Cluster expansion of a lattice gas on the chain: how to share the energy among clusters

The infinite chain has a site at every integer x, and R is the distance between two sites. Each site has an occupation n = 0 or 1, and H = Σ V nᵢnⱼ + Σ W nᵢnⱼnₖ − Σ μ nᵢ, counting each pair once, with couplings labelled by symmetry class. W₁ acts on every image of the straight row 0, 1, 2 (1 per site). W₂ acts on every image of the straight row 0, 1, 3 (2 per site).

class | R² | example | pairs per site
1 | 1 | 0 to 1 | 1
2 | 4 | 0 to 2 | 1
3 | 9 | 0 to 3 | 1

Bound the ground-state energy per site, E₀, for (V₁, V₂, V₃, W₁, W₂, μ) = (12, 4, −1, −3, −2, 4), (5, −1, 1, 1, 1, 15) and (10, 2, −2, 2, −1, 22).

Lower bounds given as decimals are rounded down. Gaps come from the printed bounds.

With spatial averages θ = ⟨n⟩, P = ⟨nᵢnⱼ⟩ and T = ⟨nᵢnⱼnₖ⟩, the energy per site is E = V₁P₁ + V₂P₂ + V₃P₃ + W₁T₁ + 2W₂T₂ − μθ. If a cluster's energy ε averages to E over its symmetry images, then E₀ ≥ min ε. Equal shares divide each coefficient by the number of such terms in the cluster. Optimized shares, from a linear program, move weight between terms that are congruent under the lattice's symmetries. Consistent marginals also allow differences of congruent products that are not in H, which average to zero too. Every bound is checked exactly on all states. The clusters need not be nested, and a site's letter also stands for its value.

sites | cluster | terms in θ, P₁, P₂, P₃, T₁, T₂ | states up to symmetry
4 | a at −1, b at 0, c at 1, d at 2 | 4, 3, 2, 1, 2, 2 | 10
5 | a at −1, b at 0, c at 1, d at 2, e at 3 | 5, 4, 3, 2, 3, 4 | 20
7 | a at −2, b at −1, c at 0, d at 1, e at 2, f at 3, g at 4 | 7, 6, 5, 4, 5, 8 | 72
8 | a at −3, b at −2, c at −1, d at 0, e at 1, f at 2, g at 3, k at 4 | 8, 7, 6, 5, 6, 10 | 136
11 | a at −4, b at −3, c at −2, d at −1, e at 0, f at 1, g at 2, k at 3, l at 4, m at 5, o at 6 | 11, 10, 9, 8, 9, 16 | 1056

The 4-site cluster can be checked by hand. The table below lists its states up to symmetry, with their sums of the terms in θ, P₁, P₂, P₃, T₁, T₂, and their energies.
For (12, 4, −1, −3, −2, 4), equal shares for (θ, P₁, P₂, P₃, T₁, T₂) are (−1, 4, 2, −1, −3/2, −2), which gives ε₁ ≥ −3. Adding (2/3)(a + d) − (2/3)(b + c), which averages to 0, gives ε₁′ ≥ −5/3.
For (5, −1, 1, 1, 1, 15), equal shares are (−15/4, 5/3, −1/2, 1, 1/2, 1), which gives ε₂ ≥ −97/12. Adding (1/12)(a + d) − (1/12)(b + c), which averages to 0, gives ε₂′ ≥ −8.
For (10, 2, −2, 2, −1, 22), equal shares are (−11/2, 10/3, 1, −2, 1, −1), which gives ε₃ ≥ −91/6. Adding (5/2)(a + d) − (5/2)(b + c), which averages to 0, gives ε₃′ ≥ −38/3.

abcd | sums of its terms | 2ε₁ | 6ε₁′ | 12ε₂ | 6ε₂′ | 6ε₃ | 3ε₃′
0000 | 0, 0, 0, 0, 0, 0 | 0 | 0 | 0 | 0 | 0 | 0
0001 | 1, 0, 0, 0, 0, 0 | −2 | −2 | −45 | −22 | −33 | −9
0010 | 1, 0, 0, 0, 0, 0 | −2 | −10 | −45 | −23 | −33 | −24
0011 | 2, 1, 0, 0, 0, 0 | 4 | 12 | −70 | −35 | −46 | −23
0101 | 2, 0, 1, 0, 0, 0 | 0 | 0 | −96 | −48 | −60 | −30
0110 | 2, 1, 0, 0, 0, 0 | 4 | 4 | −70 | −36 | −46 | −38
0111 | 3, 2, 1, 0, 1, 0 | 11 | 29 | −95 | −48 | −47 | −31
1001 | 2, 0, 0, 1, 0, 0 | −6 | −10 | −78 | −38 | −78 | −24
1011 | 3, 1, 1, 1, 0, 1 | 0 | 4 | −97 | −48 | −91 | −38
1111 | 4, 3, 2, 1, 2, 2 | 8 | 24 | −84 | −42 | −72 | −36

For (12, 4, −1, −3, −2, 4), take particles only where x ≡ 0 mod 3 (3-site cell). Its moments (θ, P₁, P₂, P₃, T₁, T₂) are (1/3, 0, 0, 1/3, 0, 0), so E₀ ≤ −5/3. The table gives a lowest state of each cluster under equal shares, and its lower bounds. Gaps, in brackets, are relative to the ordering energy (a uniformly random configuration’s energy minus this one’s), 7/8 + 5/3 = 61/24. Consistent marginals gain nothing over optimized shares on these clusters.

sites | lowest state | equal | optimized
4 | 1001 | −3 (52%) | −5/3
5 | 01001 | −21/10 (17%) | −5/3
7 | 1001001 | −31/14 (22%) | −5/3
8 | 01001001 | −19/10 (9.2%) | −5/3
11 | 01001001001 | −161/88 (6.4%) | −5/3

So E₀ = −5/3. On 4 sites equal shares pick 1001, which, averaged over the cluster's symmetries, gives ⟨b⟩ = 0 but ⟨a⟩ = 1, although these are congruent.

For (5, −1, 1, 1, 1, 15), take particles only where x ≡ 0 mod 2 (2-site cell). Its moments are (1/2, 0, 1/2, 0, 0, 0), so E₀ ≤ −8. Gaps, in brackets, are relative to the ordering energy, −47/8 + 8 = 17/8. Consistent marginals gain nothing over optimized shares on these clusters.

sites | lowest state | equal | optimized
4 | 1011 | −97/12 (3.9%) | −8
5 | 10101 | −29/3 (78%) | −8
7 | 1010101 | −321/35 (55%) | −8
8 | 10101011 | −8.761 (36%) | −8
11 | 11101010111 | −577/66 (35%) | −8

So E₀ = −8.

For (10, 2, −2, 2, −1, 22), take vacancies only where x ≡ 0 mod 3 (3-site cell). Its moments are (2/3, 1/3, 1/3, 2/3, 0, 1/3), so E₀ ≤ −38/3. Gaps, in brackets, are relative to the ordering energy, −17/2 + 38/3 = 25/6. Consistent marginals gain nothing over optimized shares on these clusters.

sites | lowest state | equal | optimized
4 | 1011 | −91/6 (60%) | −38/3
5 | 11011 | −224/15 (54%) | −38/3
7 | 1011011 | −13.831 (28%) | −38/3
8 | 11011011 | −13.948 (31%) | −38/3
11 | 11011011011 | −163/12 (22%) | −38/3

So E₀ = −38/3.

The linear programs for the two largest clusters took 0.07 s on 8 sites and 0.9 s on 11 sites.